The third electron miniband of a nonpolar ZnO/MgZnO superlattice with five layers in 9.1 nm

At zero in-plane momentum, an electron's envelope u(z) has H = −(d/dz) p (d/dz) + V, with p = (38.1/m) meV nm² for a relative mass m. These model layers repeat without end:

layer | material | d (nm) | V (meV) | m
1 | Mg0.3Zn0.7O | 1.2 | 420 | 0.3
2 | ZnO | 2.5 | 0 | 0.24
3 | Mg0.3Zn0.7O | 1.2 | 420 | 0.3
4 | ZnO | 3 | 0 | 0.24
5 | Mg0.1Zn0.9O | 1.2 | 140 | 0.26

Enclose miniband 3 for all Bloch vectors, in meV.

All bounds are rounded outwards (lower ones down, upper ones up). Widths, gaps and percentages come from the printed bounds.

A free (Neumann) cut lets u jump, so it can only lower the levels. A hard (Dirichlet) one forces u = 0, and can only raise them. Neither leaves any dependence on the Bloch vector. Cutting all five interfaces leaves boxes with levels V + p(jπ/d)², from j = 0 if free and j = 1 if hard. Here p ≈ 127.0, 158.75, 127.0, 158.75, 146.5 and pπ²/d² ≈ 870.4, 250.7, 870.4, 174.1, 1004. Rounded outwards, the free levels start 0, 0, 140, 174 and the hard ones 175, 251, 697, 1003.

Cutting through the middles of layers 1 and 3 leaves two wells.

between layers | lowest free levels ≥ | lowest hard levels ≤
1 and 3 | 86.3, 326.7 | 121.5, 487.2
3 and 1 | 62.3, 221.7, 402.4 | 73.2, 272.9, 544.2

Sorted, these put miniband 3 in [221.7, 272.9] and miniband 4 above 326.7, which proves a gap between them.

Each level is certified by a count. A layer's solution with end values u and w gives ⟨H − E⟩ = a(u² + w²) − 2buw, where q = √(|E − V|/p), a = pq cot qd and b = pq/sin qd (hyperbolic if E < V). Adding these forms gives an exact Schur complement, a cyclic matrix in which neighbouring interfaces couple by −b (the last by +b if u is antiperiodic). So the levels below E number Σ ⌊qd/π⌋, over layers with E > V, plus that matrix's negative pivots (Wittrick–Williams).

By Floquet theory the bottom of miniband 3 is the third periodic level. At E = 238.3, with p and q unrounded in the later columns:

layer | E − V | q | qd | a | b
1 | −181.7 | 1.1961 | 1.435 | 170.156 | 76.662
2 | 238.3 | 1.2252 | 3.063 | −2469.276 | 2476.925
3 | −181.7 | 1.1961 | 1.435 | 170.156 | 76.662
4 | 238.3 | 1.2252 | 3.676 | 328.940 | −382.141
5 | 98.3 | 0.8190 | 0.983 | 80.005 | 144.241

From the interface before layer 1, the diagonal is 250.161, −2299.120, −2299.120, 499.096, 408.945 and the corner entry −144.241. These rounded entries have pivots 250, −2323, 342, 482, 0.14, of the same signs as the exact ones, so the count is 1 + 1 = 2 and the bottom is above 238.3.

The top of miniband 3 is the third antiperiodic level. At E = 249.6:

layer | E − V | q | qd | a | b
1 | −170.4 | 1.1583 | 1.390 | 166.568 | 78.129
2 | 249.6 | 1.2539 | 3.135 | −29167.848 | 29168.527
3 | −170.4 | 1.1583 | 1.390 | 166.568 | 78.129
4 | 249.6 | 1.2539 | 3.762 | 278.752 | −342.530
5 | 109.6 | 0.8648 | 1.038 | 74.766 | 147.141

From the interface before layer 1, the diagonal is 241.334, −29001.280, −29001.280, 445.320, 353.518 and the corner entry 147.141. These rounded entries have pivots 241, −29027, 310, 426, −0.087, of the same signs as the exact ones, so the count is 1 + 2 = 3 and the top is below 249.6.

Bisecting on the same count gives the levels for each choice of cut:

cut at | bottom ≥ | top ≤ | excess over the last row's width | time
every interface | 140 | 697 | 4856% | –
every barrier | 221.7 | 272.9 | 356% | 0.4 s
middle of layer 1 only | 233.6 | 254.3 | 84% | 71 ms on average
middle of layer 2 only | 104 | 358 | 2160% | –
middle of layer 3 only | 229.6 | 260.8 | 178% | –
middle of layer 4 only | 106 | 300 | 1626% | –
middle of layer 5 only | 223.8 | 322.0 | 774% | –
no cut | 238.34 | 249.58 | – | 57 ms

The free cut in layer 3 loses about 8.7 at the bottom. Adding γu² just after it and subtracting γu² just before it changes nothing in the uncut crystal, but makes the bound 235.80 at γ = 54, 238.33 at γ = 110 and 173.63 at γ = 220 meV nm. These γ are chosen from the uncut crystal's edge state, as about half, once and twice its p(du/dz)/u ≈ 108 there.

With no cut, the bottom is also at most 238.35 and the top at least 249.57, so the width lies in [11.22, 11.24]. Miniband 2 ends in [104.71, 104.72], so the gap below lies in [133.62, 133.64]. Miniband 4 starts in [357.73, 357.74], so the gap above lies in [108.15, 108.17].